A sum of squares for free fermions on a graph of six sites and seven bonds

The c are fermion operators, and n = c†c. There are N particles. Enclose the lowest eigenvalue E₀ of
  (a) H = −n₁ − n₆ + (c†₁c₂ + 2c†₂c₃ + 2c†₂c₄ + c†₃c₄ + 2c†₃c₅ + 2c†₄c₅ + c†₅c₆ + h.c.); N = 4
  (b) H = −n₁ − n₆ − (c†₁c₂ − c†₂c₃ − c†₂c₄ + c†₃c₄ − c†₃c₅ − c†₄c₅ + c†₅c₆ + h.c.); N = 3

Bounds are rounded outwards (lower ones down, upper ones up). Unless stated otherwise, percentages come from the rounded numbers as printed.

(a) The aim is to write the energy as a constant plus squares A†A, whose means cannot be negative. H is unchanged by complex conjugation and the site permutations (3 4) and (1 6)(2 5). Average the ground state over the group that these generate, and write ≃ between operators that then have equal means. Then H ≃ −2n₁ + 4c†₁c₂ + 16c†₂c₃ + 2c†₃c₄. Take
  A₁ = c₁ + 4c₂ + 3c₃ + 3c₄ + 2c₅
    A₁†A₁ = n₁ + 16n₂ + 9n₃ + 9n₄ + 4n₅ + (4c†₁c₂ + 3c†₁c₃ + 3c†₁c₄ + 2c†₁c₅ + 12c†₂c₃ + 12c†₂c₄ + 8c†₂c₅ + 9c†₃c₄ + 6c†₃c₅ + 6c†₄c₅ + h.c.) ≃ n₁ + 20n₂ + 18n₃ + 8c†₁c₂ + 12c†₁c₃ + 4c†₁c₅ + 72c†₂c₃ + 16c†₂c₅ + 18c†₃c₄
  A₂ = 9c†₁ − 6c†₂ + 2c†₃ + 2c†₄
    A₂†A₂ = 125 − 81n₁ − 36n₂ − 4n₃ − 4n₄ + (54c†₁c₂ − 18c†₁c₃ − 18c†₁c₄ + 12c†₂c₃ + 12c†₂c₄ − 4c†₃c₄ + h.c.) ≃ 125 − 81n₁ − 36n₂ − 8n₃ + 108c†₁c₂ − 72c†₁c₃ + 48c†₂c₃ − 8c†₃c₄
  A₃ = c†₁ + 3c†₂ − 5c†₃ + 3c†₅
    A₃†A₃ = 44 − n₁ − 9n₂ − 25n₃ − 9n₅ − (3c†₁c₂ − 5c†₁c₃ + 3c†₁c₅ − 15c†₂c₃ + 9c†₂c₅ − 15c†₃c₅ + h.c.) ≃ 44 − n₁ − 18n₂ − 25n₃ − 6c†₁c₂ + 10c†₁c₃ − 6c†₁c₅ + 60c†₂c₃ − 18c†₂c₅
  (Σn − 4) ≃ −4 + 2n₁ + 2n₂ + 2n₃, whose mean is 0
Let W = 7A₁†A₁ + 2A₂†A₂ + 6A₃†A₃ + 20(Σn − 4), and compare it with the energy term by term:
operator | coefficient in W | in 60H
c†₁c₂ | 7·8 + 2·108 + 6·(−6) = 236 | 240
c†₂c₃ | 7·72 + 2·48 + 6·60 = 960 | 960
c†₃c₄ | 7·18 + 2·(−8) = 110 | 120
n₁ | 7 + 2·(−81) + 6·(−1) + 20·2 = −121 | −120
c†₁c₃ | 7·12 + 2·(−72) + 6·10 = 0 | 0
c†₁c₅ | 7·4 + 6·(−6) = −8 | 0
n₂ | 7·20 + 2·(−36) + 6·(−18) + 20·2 = 0 | 0
c†₂c₅ | 7·16 + 6·(−18) = 4 | 0
n₃ | 7·18 + 2·(−8) + 6·(−25) + 20·2 = 0 | 0
1 | 2·125 + 6·44 + 20·(−4) = 434 | 0
So 60H ≃ W − 434 + n₁ + 4c†₁c₂ + 8c†₁c₅ − 4c†₂c₅ + 10c†₃c₄. As ⟨W⟩ ≥ 0 and products of n's have means in [0, 1] and the other terms in [−½, ½], E₀ ≥ (−434 − 2 − 4 − 2 − 5)/60 = −7.45.

For an upper bound, take the state (unnormalized; a ket lists its sites' occupations, and its own creation operators stand in the order of those sites):
  2|111010⟩ − 4|111001⟩ − 2|110110⟩ + 4|110101⟩ + 3|101110⟩ − 7|101101⟩ + 4|101011⟩ − 4|100111⟩ + 3|011101⟩ − 2|011011⟩ + 2|010111⟩ on sites 1, 2, 3, 4, 5 and 6, with ⟨c†₁c₂⟩ = ⟨c†₅c₆⟩ = −37/147, ⟨c†₂c₃⟩ = ⟨c†₂c₄⟩ = ⟨c†₃c₅⟩ = ⟨c†₄c₅⟩ = −34/147, ⟨c†₃c₄⟩ = −40/147, ⟨n₁⟩ = ⟨n₆⟩ = 130/147
This gives 4·(−37/147) + 16·(−34/147) + 2·(−40/147) = −772/147 from the hopping and −2·(130/147) = −260/147 from the site terms. So ⟨H⟩ = −344/49 ≤ −7.0204.

Hence −7.45 ≤ E₀ ≤ −7.0204, a gap of 8.2% of the energy that the trial state gains by hopping (5.252). Numerically (uncertified) E₀ ≈ −7.2282, so the lower bound has 52% of the slack. Of the unrounded lower bound's slack in the ground state, in shares rounded to add up, the squares in turn hold 6%, 1%, 10%, and the leftover terms 83%.

(b) Average as before. Then H ≃ −2n₁ − 4c†₁c₂ + 8c†₂c₃ − 2c†₃c₄. Take
  A₁ = c₁ + c₂ − 2c₃ + 10c₄ + 10c₅ − 5c₆
    A₁†A₁ = n₁ + n₂ + 4n₃ + 100n₄ + 100n₅ + 25n₆ + (c†₁c₂ − 2c†₁c₃ + 10c†₁c₄ + 10c†₁c₅ − 5c†₁c₆ − 2c†₂c₃ + 10c†₂c₄ + 10c†₂c₅ − 5c†₂c₆ − 20c†₃c₄ − 20c†₃c₅ + 10c†₃c₆ + 100c†₄c₅ − 50c†₄c₆ − 50c†₅c₆ + h.c.) ≃ 26n₁ + 101n₂ + 104n₃ − 98c†₁c₂ − 64c†₁c₃ + 10c†₁c₅ − 10c†₁c₆ + 176c†₂c₃ + 20c†₂c₅ − 40c†₃c₄
  A₂ = 5c†₁ + 5c†₂ − 4c†₃ − 4c†₄ + 2c†₅ − c†₆
    A₂†A₂ = 87 − 25n₁ − 25n₂ − 16n₃ − 16n₄ − 4n₅ − n₆ − (25c†₁c₂ − 20c†₁c₃ − 20c†₁c₄ + 10c†₁c₅ − 5c†₁c₆ − 20c†₂c₃ − 20c†₂c₄ + 10c†₂c₅ − 5c†₂c₆ + 16c†₃c₄ − 8c†₃c₅ + 4c†₃c₆ − 8c†₄c₅ + 4c†₄c₆ − 2c†₅c₆ + h.c.) ≃ 87 − 26n₁ − 29n₂ − 32n₃ − 46c†₁c₂ + 64c†₁c₃ − 10c†₁c₅ + 10c†₁c₆ + 112c†₂c₃ − 20c†₂c₅ − 32c†₃c₄
  (Σn − 3) ≃ −3 + 2n₁ + 2n₂ + 2n₃, whose mean is 0
Let W = A₁†A₁ + A₂†A₂ − 36(Σn − 3):
operator | in W | in 36H
c†₁c₂ | −98 − 46 = −144 | −144
c†₂c₃ | 176 + 112 = 288 | 288
c†₃c₄ | −40 − 32 = −72 | −72
n₁ | 26 − 26 − 36·2 = −72 | −72
c†₁c₃ | −64 + 64 = 0 | 0
c†₁c₅ | 10 − 10 = 0 | 0
c†₁c₆ | −10 + 10 = 0 | 0
n₂ | 101 − 29 − 36·2 = 0 | 0
c†₂c₅ | 20 − 20 = 0 | 0
n₃ | 104 − 32 − 36·2 = 0 | 0
1 | 87 − 36·(−3) = 195 | 0
So 36H ≃ W − 195. As ⟨W⟩ ≥ 0, E₀ ≥ −65/12 ≥ −5.4167.

For an upper bound, take the state:
  2|110010⟩ + 3|110001⟩ − 2|101010⟩ − 4|101001⟩ − 2|100110⟩ − 4|100101⟩ + 3|100011⟩ − |011010⟩ − 2|011001⟩ − |010110⟩ − 2|010101⟩ + 2|010011⟩ on sites 1, 2, 3, 4, 5 and 6, with ⟨c†₁c₂⟩ = ⟨c†₅c₆⟩ = 13/38, ⟨c†₂c₃⟩ = ⟨c†₂c₄⟩ = ⟨c†₃c₅⟩ = ⟨c†₄c₅⟩ = −4/19, ⟨c†₃c₄⟩ = 25/76, ⟨n₁⟩ = ⟨n₆⟩ = 31/38
This gives −4·(13/38) + 8·(−4/19) − 2·(25/76) = −141/38 from the hopping and −2·(31/38) = −31/19 from the site terms. So ⟨H⟩ = −203/38 ≤ −5.3421.

Hence −5.4167 ≤ E₀ ≤ −5.3421, a gap of 2.0% of the energy that the trial state gains by hopping (3.711). Numerically E₀ ≈ −5.4093, so the upper bound has 90% of the slack. The squares hold 28%, 72%.